Local energies for the spin-3/2 XXZ model on a graph of five sites and five bonds

The bonds ⟨ij⟩ are 1–2, 1–3, 2–4, 3–4, 4–5. H = Σ J [SᵢˣSⱼˣ + SᵢʸSⱼʸ + Δ SᵢᶻSⱼᶻ], in the sector whose total Sᶻ is N below its maximum. Enclose the lowest eigenvalue E₀ for
  (a) N = 2; J = 4 on 4–5 and 8 elsewhere; Δ = 1/2
  (b) N = 2; J = 4; Δ = 1

Bounds are rounded outwards (lower ones down, upper ones up). Percentages come from the rounded numbers as printed.

(a) Turn sites 1 and 4 by π about z, which reverses the sign of the transverse terms (Marshall). Label each site by its number m of steps down from Sᶻ = 3/2, and write each coefficient as ψ times the root of the product of the binomial coefficients C(3, m). No off-diagonal element is positive, so by Perron–Frobenius some ground state is nonnegative and has every symmetry. Up to the site permutation (2 3), the amplitudes (with their weights) are ψ₁ on 20000 (3), ψ₂ on 11000 (18), ψ₃ on 10010 (9), ψ₄ on 10001 (9), ψ₅ on 02000 (6), ψ₆ on 01100 (9), ψ₇ on 01010 (18), ψ₈ on 01001 (18), ψ₉ on 00020 (3), ψ₁₀ on 00011 (9), ψ₁₁ on 00002 (3). The weight w counts the configurations that share an amplitude, times that product. H is symmetric for the squared norm Σ wψ², and ⟨H⟩ = Σ wψ(Hψ)/Σ wψ². On the amplitudes, H acts as
  (Hψ)₁ = (33/2)ψ₁ − 48ψ₂
  (Hψ)₂ = −8ψ₁ + (41/2)ψ₂ − 12ψ₃ − 8ψ₅ − 12ψ₆
  (Hψ)₃ = −24ψ₂ + (27/2)ψ₃ − 6ψ₄ − 24ψ₇
  (Hψ)₄ = −6ψ₃ + (51/2)ψ₄ − 24ψ₈
  (Hψ)₅ = −24ψ₂ + (33/2)ψ₅ − 24ψ₇
  (Hψ)₆ = −24ψ₂ + (33/2)ψ₆ − 24ψ₇
  (Hψ)₇ = −12ψ₃ − 8ψ₅ − 12ψ₆ + (35/2)ψ₇ − 6ψ₈ − 8ψ₉
  (Hψ)₈ = −12ψ₄ − 6ψ₇ + (51/2)ψ₈ − 12ψ₁₀
  (Hψ)₉ = −48ψ₇ + (21/2)ψ₉ − 12ψ₁₀
  (Hψ)₁₀ = −24ψ₈ − 4ψ₉ + (49/2)ψ₁₀ − 4ψ₁₁
  (Hψ)₁₁ = −12ψ₁₀ + (69/2)ψ₁₁
The row sums are −63/2, −39/2, −81/2, −9/2, −63/2, −63/2, −57/2, −9/2, −99/2, −15/2, 45/2, so E₀ ≥ −99/2 (Gershgorin).

For any positive ψ, the lowest level is a weighted average of the entry-by-entry ratios Hψ/ψ, as the overlap of ψ with that nonnegative ground state shows. So the least ratio is a lower bound (Barta), while ⟨H⟩ is an upper bound. ψ = (3, 3, 4, 1, 3, 3, 3, 1, 4, 1, 1) gives Hψ = (−189/2, −141/2, −96, −45/2, −189/2, −189/2, −187/2, −33/2, −114, −39/2, 45/2), with ratios of about −31.5, −23.5, −24, −22.5, −31.5, −31.5, −31.17, −16.5, −28.5, −19.5, 22.5. The least gives E₀ ≥ −63/2 = −31.5, and ⟨H⟩ = (−1701/2 − 3807 − 3456 − 405/2 − 1701 − 5103/2 − 5049 − 297 − 1368 − 351/2 + 135/2)/(27 + 162 + 144 + 9 + 54 + 81 + 162 + 18 + 48 + 9 + 3) ≤ −27.0439.

ψ = (14, 13, 17, 4, 15, 15, 15, 4, 20, 4, 1) gives Hψ = (−393, −699/2, −933/2, −96, −849/2, −849/2, −851/2, −84, −558, −82, −27/2), with ratios of about −28.07, −26.88, −27.44, −24, −28.3, −28.3, −28.37, −21, −27.9, −20.5, −13.5. The least gives E₀ ≥ −851/30 ≥ −28.3667, and ⟨H⟩ = (−16506 − 81783 − 142749/2 − 3456 − 38205 − 114615/2 − 114885 − 6048 − 33480 − 2952 − 81/2)/(588 + 3042 + 2601 + 144 + 1350 + 2025 + 4050 + 288 + 1200 + 144 + 3) = −2705/98 ≤ −27.6020.

Hence −28.3667 ≤ E₀ ≤ −27.6020, a gap of 2.0% of the trial energy's depth below the best unsymmetrized configuration (at 21/2). Numerically (uncertified) E₀ ≈ −27.6584, so the lower bound has 93% of the slack.

(b) Now
  (Hψ)₁ = 21ψ₁ − 24ψ₂
  (Hψ)₂ = −4ψ₁ + 25ψ₂ − 6ψ₃ − 4ψ₅ − 6ψ₆
  (Hψ)₃ = −12ψ₂ + 15ψ₃ − 6ψ₄ − 12ψ₇
  (Hψ)₄ = −6ψ₃ + 27ψ₄ − 12ψ₈
  (Hψ)₅ = −12ψ₂ + 21ψ₅ − 12ψ₇
  (Hψ)₆ = −12ψ₂ + 21ψ₆ − 12ψ₇
  (Hψ)₇ = −6ψ₃ − 4ψ₅ − 6ψ₆ + 19ψ₇ − 6ψ₈ − 4ψ₉
  (Hψ)₈ = −6ψ₄ − 6ψ₇ + 27ψ₈ − 6ψ₁₀
  (Hψ)₉ = −24ψ₇ + 9ψ₉ − 12ψ₁₀
  (Hψ)₁₀ = −12ψ₈ − 4ψ₉ + 25ψ₁₀ − 4ψ₁₁
  (Hψ)₁₁ = −12ψ₁₀ + 33ψ₁₁
The row sums are −3, 5, −15, 9, −3, −3, −7, 9, −27, 5, 21, so E₀ ≥ −27.

ψ = (2, 2, 3, 1, 2, 2, 3, 1, 6, 2, 1) gives Hψ = (−6, 4, −21, −3, −18, −18, −11, −9, −42, 10, 9), with ratios of about −3, 2, −7, −3, −9, −9, −3.67, −9, −7, 5, 9. The least gives E₀ ≥ −9, and ⟨H⟩ = (−36 + 144 − 567 − 27 − 216 − 324 − 594 − 162 − 756 + 180 + 27)/(12 + 72 + 81 + 9 + 24 + 36 + 162 + 18 + 108 + 36 + 3) = −777/187 ≤ −4.1550.

ψ = (5, 5, 9, 3, 7, 7, 9, 3, 18, 4, 2) gives Hψ = (−15, −19, −51, −9, −21, −21, −43, −15, −102, −16, 18), with ratios of about −3, −3.8, −5.67, −3, −3, −3, −4.78, −5, −5.67, −4, 9. The least gives E₀ ≥ −17/3 ≥ −5.6667, and ⟨H⟩ = (−225 − 1710 − 4131 − 243 − 882 − 1323 − 6966 − 810 − 5508 − 576 + 108)/(75 + 450 + 729 + 81 + 294 + 441 + 1458 + 162 + 972 + 144 + 12) = −3711/803 ≤ −4.6214.

Hence −5.6667 ≤ E₀ ≤ −4.6214, a gap of 7.7% of the trial energy's depth below the best unsymmetrized configuration (at 9). Numerically E₀ ≈ −4.6874, so the lower bound has 94% of the slack.